Is the CCSD density matrix that of any state? Nitrophosphaethyne (CNO₂P) with C–N at 2 Å, (12e, 10o)

The model geometry is planar C2v, with these bond lengths in Å: C–P 1.56; C–N 1.37; each N–O 1.22. Angles: P–C–N 180°, O1–N–C 117°. From there C–N is set to 2 Å, the pieces moving rigidly. H is the Coulomb Hamiltonian of 12 electrons in the 10 natural orbitals of a ¹A₁ CASSCF/6-31G solution, with 16 inner orbitals (10 a₁, 1 b₁, 5 b₂) kept full. This finite model is defined by its integrals in double precision, and its lower bounds say nothing about the continuum.

Orbitals (C2v labels; main atomic weights):
1 (a₁): mixed; O 2p 57%, N 2s 16%
2 (b₁): π(N–O); N 2p 58%, O 2p 42%
3 (b₁): π(C–P); P 3p 50%, C 2p 50%
4 (b₂): in-plane π(C–P); P 3p 50%, C 2p 50%
5 (a₁): σ(C–N); C 2p 30%, N 2p 27%, C 2s 19%
6 (a₂): nonbonding π; O 2p 100%
7 (b₁): π*(N–O); O 2p 55%, N 2p 40%
8 (a₁): σ*(C–N); C 2p 31%, N 2p 24%, C 2s 17%
9 (b₂): in-plane π*(C–P); C 2p 50%, P 3p 50%
10 (b₁): π*(C–P); C 2p 49%, P 3p 47%

The determinant Φ with occupations |2222220000⟩ lies at −582.2669 hartree. E is H's lowest singlet eigenvalue, in millihartree (mEh) from there, and −E will be called the correlation energy. Which positivity conditions do the CCSD moments break, and does that take the CCSD energy below E?

Energy bounds are rounded outwards (lower ones down, upper ones up), and the Hartree–Fock, MP2, CCSD and CCSD(T) energies towards E. The bounds' gaps, and the percentages that follow, come from the printed numbers.

⟨H⟩ is linear in the one- and two-electron density matrices (the moments), so its minimum under conditions that every state obeys is a lower bound, here certified in interval arithmetic. The minimizing moments are called the optimum. With annihilators a, occupations n = a†a and their total N, ⟨B†B⟩ ≥ 0 for any linear combination B of monomials aa (D), a†a† (Q) or a†a (G). For aaa (T1) or a†aa (T2), the three-electron terms cancel in ⟨B†B + BB†⟩ ≥ 0. The moments are spin-invariant, and obey the sum rules ⟨X(N − 12)⟩ = ⟨XS_z⟩ = 0 for X = 1 or a†a.

Full CI (3,564 ¹A₁ functions) gives a state Ψ with the leading weights |2222220000⟩ 0.758, |2222202000⟩ 0.053, |2222020200⟩ 0.043, |2220220020⟩ 0.025, |2211220011⟩ 0.024, |2202220002⟩ 0.022. Ψ proves E ≤ −219.48 and is numerically exact, so a lower bound's gap to that is its own slack. MP2, CCSD (iterated from the CISD amplitudes) and CCSD(T) are floating-point values for the same H, on the restricted Hartree–Fock solution that Φ relaxes to. Its HOMO–LUMO gap is 0.45 hartree. In mEh from Φ, it lies at −3.92, MP2 at −169.73, CCSD at −212.61 and CCSD(T) at −216.85.

The CCSD moments are symmetrized matrix elements between its left (Λ) and right states. They obey the sum rules and give its energy, but since the two states differ, squares need not be positive. Like the optima, they are uncertified. In this selection, n with no arrow counts both spins, and S is an orbital's spin.
rounded mean of | Ψ | CCSD | DQG+T1+T2 | DQG
n₁ | 1.982 | 1.988 | 1.981 | 1.974
n₂ | 1.975 | 1.978 | 1.974 | 1.955
n₃ | 1.887 | 1.892 | 1.882 | 1.865
n₄ | 1.887 | 1.891 | 1.882 | 1.866
n₅ | 1.867 | 1.869 | 1.863 | 1.843
n₆ | 1.864 | 1.879 | 1.863 | 1.847
n₇ | 0.163 | 0.146 | 0.166 | 0.173
n₈ | 0.150 | 0.142 | 0.154 | 0.219
n₉ | 0.114 | 0.109 | 0.119 | 0.132
n₁₀ | 0.112 | 0.107 | 0.116 | 0.127
a†₇↑a†₇↓a₆↓a₆↑ | −0.240 | −0.231 | −0.240 | −0.246
a†₈↑a†₈↓a₅↓a₅↑ | −0.218 | −0.218 | −0.218 | −0.239
a†₉↑a†₉↓a₄↓a₄↑ | −0.176 | −0.175 | −0.177 | −0.194
S₃·S₄ | −0.015 | −0.017 | −0.017 | −0.018
S₉·S₁₀ | −0.014 | −0.016 | −0.016 | −0.011

An eigenvalue is the least value of a condition's mean square over B with coefficients of norm 1. For the CCSD moments:
condition | eigenvalue | its operator B
D | −0.0011 | 0.71 a₉↓a₉↑ − 0.66 a₁₀↓a₁₀↑ + 0.12 a₄↓a₄↑ − 0.11 a₃↓a₃↑ − 0.10 a₁₀↓a₇↑ + …
Q | −0.0011 | 0.69 a†₅↑a†₅↓ − 0.55 a†₄↑a†₄↓ − 0.40 a†₃↑a†₃↓ + 0.16 a†₈↑a†₈↓ − 0.10 a†₉↑a†₉↓ + …
G | −0.00094 | 0.67 a†₅↑a₈↓ + 0.51 a†₄↑a₉↓ − 0.49 a†₃↑a₁₀↓ + 0.11 a†₂↑a₇↓ − 0.10 a†₈↑a₅↓ + …
T1 | −0.00051 | 0.88 a₈↓a₈↑a₁↑ − 0.25 a₈↓a₈↑a₅↑ + 0.21 a₅↓a₅↑a₁↑ − 0.20 a₈↑a₇↓a₂↑ + 0.13 a₈↑a₇↑a₂↓ + …
T2 | −0.0022 | 0.44 n₈↓a₈↑ − 0.36 n₅↓a₈↑ − 0.33 n₅↑a₈↑ + 0.29 a†₈↓a₅↓a₅↑ + 0.20 n₇↓a₈↑ + …

CCSD violates D, for example on orbitals 3 [π(C–P)], 4 [in-plane π(C–P)], 9 [in-plane π*(C–P)] and 10 [π*(C–P)]. Take B₁ = a₄↓a₃↑, B₂ = a₄↑a₃↓ and B₃ = a₁₀↓a₉↑.
rounded mean of | Ψ | CCSD
B₁†B₁ = n₃↑n₄↓ | 0.9044 | 0.9047
B₂†B₂ = n₃↓n₄↑ | 0.9044 | 0.9047
B₃†B₃ = n₉↑n₁₀↓ | 0.0167 | 0.0123
B₁†B₂ = a†₃↑a†₄↓a₄↑a₃↓ | −0.0100 | −0.0114
B₁†B₃ = a†₃↑a†₄↓a₁₀↓a₉↑ | 0.0509 | 0.0552
B₂†B₃ = a†₃↓a†₄↑a₁₀↓a₉↑ | −0.0981 | −0.0935
For B = B₁ − 2B₂ − 17B₃, the last column gives ⟨B†B⟩ = 0.9047 + 4×0.9047 + 289×0.0123 + 4×0.0114 − 34×0.0552 − 68×0.0935 = −0.1110, against 0.9869 in Ψ.

CCSD violates Q, for example on orbitals 4 [in-plane π(C–P)] and 9 [in-plane π*(C–P)]. Take B₁ = a†₉↑a†₉↓ and B₂ = a†₄↑a†₄↓.
rounded mean of | Ψ | CCSD
B₁†B₁ = (1−n₉↑)(1−n₉↓) = 1 − n₉↑ − n₉↓ + n₉↑n₉↓ | 0.92171 | 0.92377
B₂†B₂ = (1−n₄↑)(1−n₄↓) = 1 − n₄↑ − n₄↓ + n₄↑n₄↓ | 0.03542 | 0.03263
B₁†B₂ = a₉↓a₉↑a†₄↑a†₄↓ = a†₄↑a†₄↓a₉↓a₉↑ | −0.17563 | −0.17464
In the last column the cross term's size exceeds the Cauchy–Schwarz limit √(0.92377×0.03263) = 0.17362. For B = B₁ + 5B₂, ⟨B†B⟩ = 0.92377 + 25×0.03263 − 10×0.17464 = −0.00688, against 0.05091 in Ψ.

CCSD violates G, for example on orbitals 3 [π(C–P)], 4 [in-plane π(C–P)], 9 [in-plane π*(C–P)] and 10 [π*(C–P)]. Take B₁ = a†₁₀↑a₄↓, B₂ = a†₉↑a₃↓ and B₃ = a†₄↑a₁₀↓.
rounded mean of | Ψ | CCSD
B₁†B₁ = n₄↓(1−n₁₀↑) = n₄↓ − n₄↓n₁₀↑ | 0.9024 | 0.9022
B₂†B₂ = n₃↓(1−n₉↑) = n₃↓ − n₃↓n₉↑ | 0.9020 | 0.9017
B₃†B₃ = (1−n₄↑)n₁₀↓ = n₁₀↓ − n₄↑n₁₀↓ | 0.0147 | 0.0097
B₁†B₂ = a†₄↓a₁₀↑a†₉↑a₃↓ = −a†₄↓a†₉↑a₁₀↑a₃↓ | −0.0043 | −0.0043
B₁†B₃ = a†₄↓a₁₀↑a†₄↑a₁₀↓ = −a†₄↑a†₄↓a₁₀↓a₁₀↑ | 0.0212 | 0.0206
B₂†B₃ = a†₃↓a₉↑a†₄↑a₁₀↓ = a†₃↓a†₄↑a₁₀↓a₉↑ | −0.0981 | −0.0935
For B = B₁ − 3B₂ − 29B₃, the last column gives ⟨B†B⟩ = 0.9022 + 9×0.9017 + 841×0.0097 + 6×0.0043 − 58×0.0206 − 174×0.0935 = −0.2628, against 3.1099 in Ψ.

CCSD violates T1, for example on orbitals 1 [mixed], 2 [π(N–O)], 5 [σ(C–N)], 7 [π*(N–O)] and 8 [σ*(C–N)]. Take B₁ = a₅↓a₅↑a₁↑, B₂ = a₈↓a₈↑a₁↑, B₃ = a₈↑a₇↓a₂↑ and B₄ = a₈↓a₈↑a₅↑, with {B₁†, B₃} = 0 (braces are anticommutators).
rounded mean of | Ψ | CCSD
{B₁†, B₁} = n₁↑n₅↑n₅↓ + (1−n₁↑)(1−n₅↑)(1−n₅↓) = 1 − n₁↑ − n₅↑ − n₅↓ + n₁↑n₅↑ + n₁↑n₅↓ + n₅↑n₅↓ | 0.91172 | 0.91459
{B₂†, B₂} = n₁↑n₈↑n₈↓ + (1−n₁↑)(1−n₈↑)(1−n₈↓) | 0.05437 | 0.05229
{B₃†, B₃} = n₂↑n₇↓n₈↑ + (1−n₂↑)(1−n₇↓)(1−n₈↑) | 0.01256 | 0.00569
{B₄†, B₄} = n₅↑n₈↑n₈↓ + (1−n₅↑)(1−n₈↑)(1−n₈↓) | 0.00324 | 0.00213
{B₁†, B₂} = [n₁↑ + (1−n₁↑)]a†₅↑a†₅↓a₈↓a₈↑ = a†₅↑a†₅↓a₈↓a₈↑ | −0.21817 | −0.21798
{B₁†, B₄} = −[n₅↑ + (1−n₅↑)]a†₁↑a†₅↓a₈↓a₈↑ = −a†₁↑a†₅↓a₈↓a₈↑ | −0.00744 | −0.00657
{B₂†, B₃} = −[n₈↑ + (1−n₈↑)]a†₁↑a†₈↓a₇↓a₂↑ = −a†₁↑a†₈↓a₇↓a₂↑ | 0.00171 | 0.00144
{B₂†, B₄} = [n₈↑n₈↓ − (1−n₈↑)(1−n₈↓)]a†₁↑a₅↑ = −(1 − n₈↑ − n₈↓)a†₁↑a₅↑ | 0.00191 | 0.00200
{B₃†, B₄} = −[n₈↑ + (1−n₈↑)]a†₂↑a†₇↓a₈↓a₅↑ = −a†₂↑a†₇↓a₈↓a₅↑ | −0.00064 | −0.00042
For B = 3B₁ + 13B₂ − 3B₃ − 3B₄, the last column gives ⟨B†B + BB†⟩ = 9×0.91459 + 169×0.05229 + 9×0.00569 + 9×0.00213 − 78×0.21798 + 18×0.00657 − 78×0.00144 − 78×0.00200 − 18×0.00042 = −0.02136, against 0.35899 in Ψ.

CCSD violates T2, for example on orbitals 2 [π(N–O)], 3 [π(C–P)], 4 [in-plane π(C–P)], 6 [nonbonding π], 7 [π*(N–O)], 9 [in-plane π*(C–P)] and 10 [π*(C–P)]. Take B₁ = a†₉↓a₆↑a₃↑, B₂ = a†₄↓a₁₀↑a₆↑, B₃ = a†₄↓a₆↑a₂↑ and B₄ = a†₄↓a₇↑a₆↑.
rounded mean of | Ψ | CCSD
{B₁†, B₁} = n₃↑n₆↑(1−n₉↓) + (1−n₃↑)(1−n₆↑)n₉↓ = n₉↓ + n₃↑n₆↑ − n₃↑n₉↓ − n₆↑n₉↓ | 0.841658 | 0.841087
{B₂†, B₂} = (1−n₄↓)n₆↑n₁₀↑ + n₄↓(1−n₆↑)(1−n₁₀↑) | 0.073860 | 0.069143
{B₃†, B₃} = n₂↑(1−n₄↓)n₆↑ + (1−n₂↑)n₄↓(1−n₆↑) | 0.052170 | 0.054260
{B₄†, B₄} = (1−n₄↓)n₆↑n₇↑ + n₄↓(1−n₆↑)(1−n₇↑) | 0.002746 | 0.001757
{B₁†, B₂} = −[n₆↑ + (1−n₆↑)]a†₃↑a†₄↓a₁₀↑a₉↓ = −a†₃↑a†₄↓a₁₀↑a₉↓ | 0.098093 | 0.093522
{B₁†, B₃} = −[n₆↑ + (1−n₆↑)]a†₃↑a†₄↓a₉↓a₂↑ = −a†₃↑a†₄↓a₉↓a₂↑ | 0.000015 | 0.000085
{B₁†, B₄} = [n₆↑ + (1−n₆↑)]a†₃↑a†₄↓a₉↓a₇↑ = a†₃↑a†₄↓a₉↓a₇↑ | 0.022593 | 0.021302
{B₂†, B₃} = −[(1−n₄↓)n₆↑ − n₄↓(1−n₆↑)]a†₁₀↑a₂↑ = (n₄↓ − n₆↑)a†₁₀↑a₂↑ | −0.000232 | 0.000259
{B₂†, B₄} = [(1−n₄↓)n₆↑ − n₄↓(1−n₆↑)]a†₁₀↑a₇↑ = −(n₄↓ − n₆↑)a†₁₀↑a₇↑ | 0.011546 | 0.010784
{B₃†, B₄} = −[(1−n₄↓)n₆↑ − n₄↓(1−n₆↑)]a†₂↑a₇↑ = (n₄↓ − n₆↑)a†₂↑a₇↑ | −0.000229 | −0.001422
For B = B₁ + 11B₂ − 2B₃ − 77B₄, the last column gives ⟨B†B + BB†⟩ = 0.841087 + 121×0.069143 + 4×0.054260 + 5929×0.001757 + 22×0.093522 − 4×0.000085 − 154×0.021302 − 44×0.000259 − 1694×0.010784 − 308×0.001422 = −0.099149, against 5.327848 in Ψ.

The lower bounds L are:
conditions | L | gap over −E | seconds
DQ | −1903.52 | 767% | 0.5
DQG | −243.19 | 11% | 0.6
DQG+T1 | −234.81 | 7.0% | 1.2
DQG+T1+T2 | −222.02 | 1.2% | 11
Each comes with an identity ⟨H⟩ − L = a sum of squares, which holds for any moments that obey the sum rules. Split by condition, the certificates found give, in mEh:
certificate | moments | D | Q | G | T1 | T2 | rounding | ⟨H⟩ − L
DQ | Ψ | 88.17 | 1595.86 | – | – | – | 0.01 | 1684.04
DQ | CCSD | 82.38 | 1608.52 | – | – | – | 0.01 | 1690.91
DQG | Ψ | 1.39 | 5.54 | 16.77 | – | – | 0.01 | 23.71
DQG | CCSD | 1.10 | 7.32 | 22.17 | – | – | −0.01 | 30.58
DQG+T1 | Ψ | 0.48 | 2.93 | 8.59 | 3.32 | – | 0.01 | 15.33
DQG+T1 | CCSD | 0.04 | 3.38 | 15.30 | 3.49 | – | −0.01 | 22.20
DQG+T1+T2 | Ψ | 0.01 | 0.09 | 0.90 | 0.06 | 1.47 | 0.01 | 2.54
DQG+T1+T2 | CCSD | 0.00 | 0.58 | 3.79 | 0.03 | 5.01 | 0.00 | 9.41

CCSD is at least 6.87 mEh above E (about 3.1% of −E), although no state has its moments. CCSD(T) is at least 2.63 mEh above E (about 1.2% of −E). MP2 is at least 49.75 mEh above E (about 23% of −E).